Two bosons and an impurity in a one-dimensional trap

Two identical bosons A of mass 4 and an atom B of mass 1 move on a continuous line, each in a harmonic trap with ħ = ω = 1. Pairs repel by gδ(x − x′), with g(AA) = 5 and g(AB) = 10. E is the third level of even parity of the internal motion, without the centre of mass's ½.

Bounds are rounded outwards (lower ones down, upper ones up). Gaps come from the printed numbers.

In mass-scaled coordinates this is a plane oscillator, where a pair of reduced mass μ makes a δ line of strength γ = g√μ: 5√2 = 7.0711 for AA and 10√(4/5) = 8.9443 for AB. Each ordering fills a wedge of angle φ, with cos²φ = 2 × (4/5)/4² = 1/10 (71.57°) for AAB and cos²φ = (4/5) × (4/5)/1² = 16/25 (36.87°) for ABA. Free levels are 1, 3, 3, 5, 5, 5, 7, 7, …, and hard cores on all three pairs give 1 + 180°/36.87° in ABA, so 3 ≤ E ≤ 5.883.

In the free states with (2, 0) and (0, 2) quanta along and across AA, √π V = 7.0711 × [[1, 0], [0, 1/2]] + 2 × 8.9443 × [[83/200, 27/200], [27/200, 163/200]] ≈ [[14.495, 2.415], [2.415, 18.115]], with eigenvalues 13.287 and 19.323, so first order estimates 3 + 19.323/√π = 13.902, beyond even the hard-core value.

Weinstein weakens each line by letting it act on only n Hermite modes. With G their free resolvent, each negative eigenvalue of 1/γ + G(ε) is a level lifted above ε. Take ε = 4.35 and the mode exp(−x²/2), which leaves 3.85 for the motion across. On one line G = Γ(−1.675)/2Γ(−1.175) = 0.219944. Between lines √π G = Σⱼ C(2j, j) 4⁻ʲ cos²ʲφ/(2j + 1 − ε):
AA and AB: −1/3.35 − (1/20)/1.35 + (3/800)/0.65 + (1/3200)/2.65 + 2.73×10⁻⁵/4.65 + …, so the whole series gives G = −0.185986
AB and the other AB: −1/3.35 − (8/25)/1.35 + (96/625)/0.65 + (256/3125)/2.65 + 0.0459/4.65 + …, so G = −0.141549.
On AA and the normalized sum of the AB modes (whose coupling to AA gains √2), 1/γ + G = [[0.141421 + 0.219944, −0.263024], [−0.263024, 0.111803 + 0.219944 − 0.141549]], with eigenvalues −0.00082 and 0.552. Of three free levels under 4.35, two can stay, so E ≥ 4.35. At 4.4, [[0.401, −0.258], [−0.258, 0.248]] lifts zero of three, too few.

Rayleigh–Ritz with polynomials in each wedge's polar coordinates gives upper bounds. Gaps are relative to the shift from 3, about 2.37.
n | trial functions | lower | upper | gap | time
1 | hard cores | 4.35 | 5.89 | 65% | 40 ms
2 | hard cores | 4.96 | 5.89 | 39% | 60 ms
4 | 45 | 5.3695 | 5.3706 | 0.046% | 70 ms
8 | 91 | 5.370102 | 5.370133 | 0.0013% | 90 ms
16 | 191 | 5.3701278 | 5.3701323 | 0.00019% | 0.18 s
32 | 305 | 5.3701310 | 5.3701323 | 5.5×10⁻⁵% | 0.55 s
So 5.3701310 ≤ E ≤ 5.3701323. Eight modes give 4.641 without AA (whose trial ⟨V⟩ is 0.075) and 3.850 without AB (whose trial ⟨V⟩ is 0.423).

The same methods enclose the other low levels of this symmetry.
level | free | bounds (lower at n = 8) | all cores hard
lowest | 1 | [3.22601, 3.22670] | 1 + 180°/71.57° ≈ 3.515 in AAB
second | 3 | [5.1586, 5.1614] | 3 + 180°/71.57° ≈ 5.515 in AAB
fourth | 5 | [5.800719, 5.800728] | 1 + 360°/71.57° ≈ 6.030 in AAB
fifth | 5 | [7.0990, 7.1063] | 5 + 180°/71.57° ≈ 7.515 in AAB
sixth | 5 | [7.30635, 7.30655] | 3 + 180°/36.87° ≈ 7.882 in ABA

Scaling all couplings:
g(AA), g(AB) | lower at n = 16 | upper
0.5, 1 | 3.83204 | 3.83243
2.5, 5 | 4.94032 | 4.94048
10, 20 | 5.6307941 | 5.6307947
50, 100 | 5.8376805 | 5.8376807